The hyperfine ground state of a quantum dot with 48 nuclei

A spin 1/2, S₁, has H = Σ A S₁·I (model values, MHz) with 4 × ⁷¹Ga (I = 3/2, A = 40), 4 × ⁷⁵As (I = 3/2, A = 24), 4 × ⁷¹Ga (I = 3/2, A = 20), 6 × ²⁷Al (I = 5/2, A = 15), 6 × ²⁷Al (I = 5/2, A = 10) and 24 × ²⁷Al (I = 5/2, A = 2). Bound the lowest energy E₀.

Bounds are rounded outwards (lower ones down, upper ones up), term by term in the sums for δ. Errors come from the printed bounds.

E₀ is at least the sum of the minima of H's parts, and for spins a ≤ b a dot product lies between −a(b+1) and ab. Nucleus by nucleus, E₀ ≥ −4×40×(1/2)×(3/2 + 1) − 4×24×(1/2)×(3/2 + 1) − 4×20×(1/2)×(3/2 + 1) − 6×15×(1/2)×(5/2 + 1) − 6×10×(1/2)×(5/2 + 1) − 24×2×(1/2)×(5/2 + 1) = −766.5.

Call the groups' total spins S₂ to S₇. A star of bonds has no sign problem, so by Perron–Frobenius the ground state has each at its largest size, K = 4×3/2 = 6 for S₂, 4×3/2 = 6 for S₃, 4×3/2 = 6 for S₄, 6×5/2 = 15 for S₅, 6×5/2 = 15 for S₆ and 24×5/2 = 60 for S₇. Lieb–Mattis gives its total spin, S = |6 + 6 + 6 + 15 + 15 + 60 − 1/2| = 215/2. The collinear state gives E₀ ≤ −(1/2)×(40×6 + 24×6 + 20×6 + 15×15 + 10×15 + 2×60) = −499.5, and group by group E₀ ≥ −40×(1/2)×(6 + 1) − 24×(1/2)×(6 + 1) − 20×(1/2)×(6 + 1) − 15×(1/2)×(15 + 1) − 10×(1/2)×(15 + 1) − 2×(1/2)×(60 + 1) = −555.

Slice the couplings into nested layers, each with one coupling to a sum of spins S(…):
  16 S₁·S₂ ≥ −16×(1/2)×(6 + 1) = −56
  4 S₁·S(2,3) ≥ −4×(1/2)×(12 + 1) = −26
  5 S₁·S(2,3,4) ≥ −5×(1/2)×(18 + 1) = −47.5
  5 S₁·S(2,3,4,5) ≥ −5×(1/2)×(33 + 1) = −85
  8 S₁·S(2…6) ≥ −8×(1/2)×(48 + 1) = −196
  2 S₁·S(2…7) ≥ −2×(1/2)×(108 + 1) = −109
So E₀ ≥ −519.5.

For spin 1/2 and A > 0 the ground state has every group up and the central spin down, mixed with single flip-flops. Its energy is −ΣAK/2 − δ, where the secular equation reads δ = Σ A²K/(2ΣAK + 2δ − A). Here 2ΣAK = 1998 and A²K = 40²×6 = 9600, 24²×6 = 3456, 20²×6 = 2400, 15²×15 = 3375, 10²×15 = 1500, 2²×60 = 240. The right side falls with δ, so upper and lower bounds alternate, starting from half the largest A:
  δ ≤ 20 gives δ ≥ 9600/1998 + 3456/2014 + 2400/2018 + 3375/2023 + 1500/2028 + 240/2036 ≥ 4.8 + 1.71 + 1.18 + 1.66 + 0.73 + 0.11 = 10.19
  δ ≥ 10.19 gives δ ≤ 9600/1978.38 + 3456/1994.38 + 2400/1998.38 + 3375/2003.38 + 1500/2008.38 + 240/2016.38 ≤ 4.86 + 1.74 + 1.21 + 1.69 + 0.75 + 0.12 = 10.37
  δ ≤ 10.37 gives δ ≥ 9600/1978.74 + 3456/1994.74 + 2400/1998.74 + 3375/2003.74 + 1500/2008.74 + 240/2016.74 ≥ 4.851 + 1.732 + 1.2 + 1.684 + 0.746 + 0.119 = 10.332
  δ ≥ 10.332 gives δ ≤ 9600/1978.664 + 3456/1994.664 + 2400/1998.664 + 3375/2003.664 + 1500/2008.664 + 240/2016.664 ≤ 4.852 + 1.733 + 1.201 + 1.685 + 0.747 + 0.12 = 10.338
So E₀ ≥ −(1998/4 + 10.338) = −509.838, and E₀ ≤ −509.832.

From above, couple spins of sizes a and b to c (a ⊗ b → c), step by step. In a coupled state Sᵢ acts as gᵢS(X) (projection theorem), with g = 1 at first. Joining X to Y adds the energy G times the product S(X)·S(Y), where G = Σ A gᵢgⱼ over the bonds between them:
  Align S(2…6) to 48: g = 1/8 for spin 6 and 5/16 for spin 15.
  S₁ with S(2…6), 1/2 ⊗ 48 → 95/2: product (2303.75 − 0.75 − 2352)/2 = −24.5, G = 40×(1/8) + 24×(1/8) + 20×(1/8) + 15×(5/16) + 10×(5/16) = 18.3125, energy −14357/32; g scales by (0.75 − 24.5)/2303.75 = −1/97 and 98/97.
  S(1…6) with S₇, 95/2 ⊗ 60 → 215/2: product (11663.75 − 2303.75 − 3660)/2 = 2850, G = 2×(−1/97) = −2/97, energy −5700/97.
So E₀ ≤ −14357/32 − 5700/97 < −507.41, with S = 215/2.

Diagonalizing 7 states certifies −509.8354 ≤ E₀ ≤ −509.8353 MHz. Measured from the upper end, and relative to the 10.3353 that it gains below the collinear state, the errors are 2483% for nuclei, 437% for groups, 94% for layers, 0.026% for δ's lower bound on E₀ and 23% for the coupled state. At total Sᶻ = 215/2, ⟨Sᶻ⟩ ≈ −0.490 for S₁, 5.995 for S₂, 5.998 for S₃, 5.999 for S₄, 14.998 for S₅, 14.999 for S₆ and 60.000 for S₇, which add up to it apart from rounding.